A three-state model of the C2–C3 spin correlation in cyclobutenedione, bounded by hand

Cyclobutenedione, C₄H₂O₂, is the planar ring C(O)–C(O)–CH–CH, numbered 1 to 4 in that order, with O5 on C1 and O6 on C2. The ring atoms lie on a circle in the yz plane, with z pointing from its centre to the middle of C1–C2 and numbers increasing from +z towards +y, and outside bonds are radial. Its bonds, and their symmetric copies, are C1–C2 = 1.58, C2–C3 = 1.51, C3–C4 = 1.36, C1–O5 = 1.19 and C–H = 1.09 Å. Take the Coulomb Hamiltonian Ĥ of 6 π electrons (36 more are frozen) in 6 orbitals: π₁² π₂² π₃² of Hartree–Fock (RHF) in cc-pVDZ, and the 3 virtual π combinations closest to the STO-3G space. A is the C2–C3 spin correlation, the scalar product of the π spins on the two atoms, averaged over its C₂v images. Atomic orbitals are the valence STO-3G functions, projected on the active orbitals and Löwdin-orthogonalized.

Keep only the RHF determinant Φ and the normalized parts π₃² → π₄² of ĤΦ and π₃ → π₅ of AΦ. In that order, rounding defines a finite model. With rows separated by semicolons, the energy above Φ's, in 0.01 Eh, is
H = [0, 9, 0; 9, 63, 0; 0, 0, 41],
and A = −0.03205 + 0.001B, with
B = [0, 2, 50; 2, −136, 61; 50, 61, −51].
Enclose ⟨B⟩ in the lowest eigenvector ψ of H, whose eigenvalue is E₀. Bounds are rounded outwards.

The bounds on s² and 2sΔ, and the second proof's energy U, are rounded up before they are used. Widths and the percentage come from the printed numbers.

Without its first row and column, H has Gershgorin discs that start at 63 and 41. By interlacing, its second eigenvalue is at least β = 41. The discs of B give −199 ≤ B ≤ 60. A trial vector with mean energy U and variance σ² is within an angle of ψ whose sine s obeys s² ≤ σ²/(σ² + (β − U)²). If B has mean b and variance Δ² in it, splitting ψ along and across it gives b − 2sΔ − s²(b + 199) ≤ ⟨B⟩ ≤ b + 2sΔ + s²(60 − b).

Φ itself has U = b = 0, σ² = 9² = 81 and Δ² = 2² + 50² = 2504. So s² ≤ 81/(81 + 41²) ≈ 0.0460, 2sΔ ≤ 21.5, and ⟨B⟩ lies in [−31, 25].

First-order perturbation theory gives (1, −9/63, 0/41), and 20 times that rounds to v = (20, −3, 0). Then v·v = 409, Hv = (−27, −9, 0) and Bv = (−6, 448, 817), so U = −513/409 ≈ −1.254279, σ² = 810/409 − U² ≈ 0.40722, b = −1464/409 ≈ −3.579 and Δ² = 868229/409 − b² ≈ 2110. So s² ≤ 0.40722/(0.40722 + 42.254²) ≈ 0.000229, 2sΔ ≤ 1.40, and ⟨B⟩ lies in [−5.1, −2.1].

Correcting each entry but the first by its residual over H_ii − U gives (20, −3 + 12.8/64.3, 0/42.3), and 5 times that rounds to v = (100, −14, 0). Then v·v = 10196, Hv = (−126, 18, 0) and Bv = (−28, 2104, 4146), so U = −12852/10196 ≈ −1.2604943115, σ² = 16200/10196 − U² ≈ 1.2467×10⁻⁵, b = −32256/10196 ≈ −3.164 and Δ² = 21616916/10196 − b² ≈ 2110. So s² ≤ 1.2467×10⁻⁵/(1.2467×10⁻⁵ + 42.26²) ≈ 6.99×10⁻⁹, 2sΔ ≤ 0.00769, and ⟨B⟩ lies in [−3.172, −3.155].

A second proof needs no gap. If H + λB − L is positive, its mean in ψ gives λ⟨B⟩ ≥ L − E₀ ≥ L − U, with U = −1.26049 from the last v. Each L is just under the lowest eigenvalue of H + λB, found numerically, at the best of 12 round λ of each sign. For λ = 0.001 and L = −1.26371 that matrix is [1.26371, 9.002, 0.05; 9.002, 64.12771, 0.061; 0.05, 0.061, 42.21271]. Eliminating from the last row up, exactly but shown rounded, leaves [1.263651, 9.001928; 9.001928, 64.127622], and finally 1.263651 − 9.001928²/64.127622 ≈ 3×10⁻⁶. All pivots are positive, so ⟨B⟩ ≥ (−1.26371 + 1.26049)/0.001 = −3.22.

For λ = −0.001 and L = −1.25738 that matrix is [1.25738, 8.998, −0.05; 8.998, 64.39338, −0.061; −0.05, −0.061, 42.30838]. Eliminating from the last row up, exactly but shown rounded, leaves [1.257321, 8.997928; 8.997928, 64.393292], and finally 1.257321 − 8.997928²/64.393292 ≈ 5×10⁻⁶. All pivots are positive, so ⟨B⟩ ≤ (−1.25738 + 1.26049)/(−0.001) = −3.11.

The first proof's best interval is 6.5 times narrower than the second's. Together they put ⟨B⟩ in [−3.172, −3.155], and this model's ⟨A⟩ in [−0.035222, −0.035205]. Diagonalization (uncertified) gives E₀ = −1.26049, a second eigenvalue of 41.0 against β = 41, and ⟨B⟩ = −3.166, of whose size the width is 0.54%. With all ¹A₁ states of these orbitals, ⟨A⟩ would be −0.0394; the bounds cover neither the truncation nor the rounding.